The saturation field of the two-orbital Kanamori model on the square lattice with diagonal bonds

Spin-½ electrons move on an infinite two-dimensional lattice. Each site i also has a second orbital, labelled i′. The bond vectors, in the lattice basis, are of two types:
  α (sides): (1,0), (0,1), with t = 1, t′ = 0.5
  β (diagonals): (1,1), (1,−1), with t = 0.25, t′ = 0.12
Each site has eight bonds.

  H = Σ_bonds [−t T_ij − t′ T_i′j′] + Σ_sites [U d_i + U₂ d_i′ + U′ n_i n_i′ − J_H(2 S_i·S_i′ + (1/2) n_i n_i′ − P_ii′)],

with T_ij = Σ_σ (c†_iσ c_jσ + h.c.), n_i = n_i↑ + n_i↓, d_i = n_i↑ n_i↓, S_i the spin at i and P_ij = c†_i↑ c†_i↓ c_j↓ c_j↑ + h.c. Here U = 2, U₂ = 2, U′ = 1 and J_H = 0.5. There are n = 2 electrons per site. A field adds −ω times the total Sᶻ. What is the least ω = ω_c at which the state with all spins up is a ground state?

Bounds are rounded outwards (lower ones down, upper ones up), and Lanczos's values of Δ up. Percentages come from the printed bounds.

A lower bound on ω_c. The polarized state cannot hop, and is an eigenstate of H with energy 0.5 per site. If one flipped spin changes H by Δ, a dilute gas of them wins for ω < −Δ. Apply S⁻_i, summed over the cells R with phase exp(ik·R) at k = (π, π). Lanczos's recursion from this state has the diagonal elements 0.5, 321/130, ≈2.5429, ≈2.4671, ≈2.5094 and squared couplings 16.25, 83716/4225, ≈15.244, ≈17.280. Numbers marked ≈ are rounded from exact fractions, which the later steps use. Two vectors give Δ = 193/130 − √(4096/4225 + 16.25) ≤ −2.6650, and further ones −4.0757, −4.6344 and −4.9383.
A larger basis has every configuration, up to translation, that H reaches in a few steps from a flip within one site. With 100 of them, the lowest Δ is about 0.000 at k = (0, 0), −1.520 at (0, π/2), −2.852 at (0, π), −1.640 at (π/3, π/3), −3.965 at (2π/3, 2π/3), −3.965 at (π, π/2) and −4.743 at (π, π). At k = (π, π) the proved bounds are:
steps | configurations | ω_c is at least
1 | 36 | 3.8094
2 | 100 | 4.7425
3 | 196 | 5.0792
4 | 324 | 5.2352
6 | 676 | 5.3698
7 | 900 | 5.4021
The flip can also fall apart. A hole at k = (π, π) changes H by at most −3.5000, and a distant down electron at k = (0, 0) by at most −2.0000, so ω_c ≥ 5.5, which is better.

An upper bound. Spread the terms of one cell of H − ωSᶻ − μ Σ (n_i + n_i′) over equivalent places in a cluster operator h, or in several (I, II, …). The whole is then a positive sum of symmetric copies of these, so if all spins up is lowest in each, it is an exact ground state. The table has the least ω for which this was proved, with each type of term's total shared equally and with the shares optimized. In equal sharing, each of several clusters counts once for every symmetric copy that it has per cell. Sites are named by position, so 10 is the site at (1,0).
row | sites | bonds | equal weights | optimized | excess over 5.5 | seconds
(a) | 00 01; 01 10 | 1α; 1β | 14.543 | 8.570 | 56% | 0.3
(b) | 00 01 10 | 2α 1β | 6.943 | 6.264 | 14% | 0.8
(c) | 00 01 10 11 | 4α 2β | 6.102 | 6.102 | 11% | 6

Row (a), with sites numbered from 1 as listed, has bonds α 12 in I and β 12 in II. At ω = 8.58 and μ = 2.092, take
  h on I = −2 T_12 − T_1′2′ + 0.29(P_11′ + P_22′)/2 − 0.681(S_1·S_1′ + S_2·S_2′)/2 + 1.604(d_1 + d_2)/2 + 2.376(d_1′ + d_2′)/2 + 0.157(n_1 n_1′ + n_2 n_2′)/2 − 1.199(n_1 + n_2)/2 − 1.248(n_1′ + n_2′)/2 − 6.916(Sᶻ_1 + Sᶻ_2)/2 − 6.136(Sᶻ_1′ + Sᶻ_2′)/2.
  h on II = −0.5 T_12 − 0.24 T_1′2′ + 0.21(P_11′ + P_22′)/2 − 0.319(S_1·S_1′ + S_2·S_2′)/2 + 0.396(d_1 + d_2)/2 − 0.376(d_1′ + d_2′)/2 + 0.593(n_1 n_1′ + n_2 n_2′)/2 − 0.893(n_1 + n_2)/2 − 0.844(n_1′ + n_2′)/2 − 1.664(Sᶻ_1 + Sᶻ_2)/2 − 2.444(Sᶻ_1′ + Sᶻ_2′)/2.
All spins up has −8.98625 and −3.27775. With Sᶻ lower by ½, 1, 3/2, … the lowest levels exceed that by about 0.10, 0.002, 1.09, 1.58, 4.15, 6.14, 9.69, 13.05 on I; 0.004, 0.003, 0.03, 0.56, 1.26, 2.06, 2.98, 4.11 on II. So ω_c ≤ 8.58. The table's 8.570 has a separate certificate, not shown, with less rounded coefficients.

Row (b) has bonds α 12 13, β 23. At ω = 6.27 and μ = 1.063, take
  h = −2(T_12 + T_13)/2 − (T_1′2′ + T_1′3′)/2 − 0.5 T_23 − 0.24 T_2′3′ + 0.267 P_11′ + 0.233(P_22′ + P_33′)/2 − 0.622 S_1·S_1′ − 0.378(S_2·S_2′ + S_3·S_3′)/2 + 1.368 d_1 + 0.632(d_2 + d_3)/2 + 1.972 d_1′ + 0.028(d_2′ + d_3′)/2 − 0.136 n_1 n_1′ + 0.886(n_2 n_2′ + n_3 n_3′)/2 − 0.644 n_1 − 0.419(n_2 + n_3)/2 − 0.646 n_1′ − 0.417(n_2′ + n_3′)/2 − 3.065 Sᶻ_1 − 3.205(Sᶻ_2 + Sᶻ_3)/2 − 3.748 Sᶻ_1′ − 2.522(Sᶻ_2′ + Sᶻ_3′)/2.
All spins up has −7.896. The levels exceed that by about 0.01, 0.002, 0.01, 0.23, 0.58, 1.18, 2.07, 3.62, 6.26, 7.86, 10.38, 12.54. So ω_c ≤ 6.27. The table's 6.264 has a separate certificate.

Row (c) has bonds α 12 13 24 34, β 14 23. At ω = 6.11 and μ = 1.051, take
  h = −2(T_12 + T_13 + T_24 + T_34)/4 − (T_1′2′ + T_1′3′ + T_2′4′ + T_3′4′)/4 − 0.5(T_14 + T_23)/2 − 0.24(T_1′4′ + T_2′3′)/2 + 0.5(P_11′ + P_22′ + P_33′ + P_44′)/4 − (S_1·S_1′ + S_2·S_2′ + S_3·S_3′ + S_4·S_4′)/4 + 2(d_1 + d_2 + d_3 + d_4)/4 + 2(d_1′ + d_2′ + d_3′ + d_4′)/4 + 0.75(n_1 n_1′ + n_2 n_2′ + n_3 n_3′ + n_4 n_4′)/4 − 1.051(n_1 + n_2 + n_3 + n_4)/4 − 1.051(n_1′ + n_2′ + n_3′ + n_4′)/4 − 6.11(Sᶻ_1 + Sᶻ_2 + Sᶻ_3 + Sᶻ_4)/4 − 6.11(Sᶻ_1′ + Sᶻ_2′ + Sᶻ_3′ + Sᶻ_4′)/4.
All spins up has −7.712. The levels exceed that by about 0.001, 0.002, 0.49, 0.90, 1.39, 1.91, 2.59, 3.31, 4.12, 4.96, 5.98, 7.01, 8.12, 9.17, 10.69, 12.22. So ω_c ≤ 6.11. The table's 6.102 has a separate certificate.

Result: 5.5 ≤ ω_c ≤ 6.102. So no larger complex can lie more than 0.602 per flip below the best of the trial states. The upper bound comes from the separate certificate for row (c).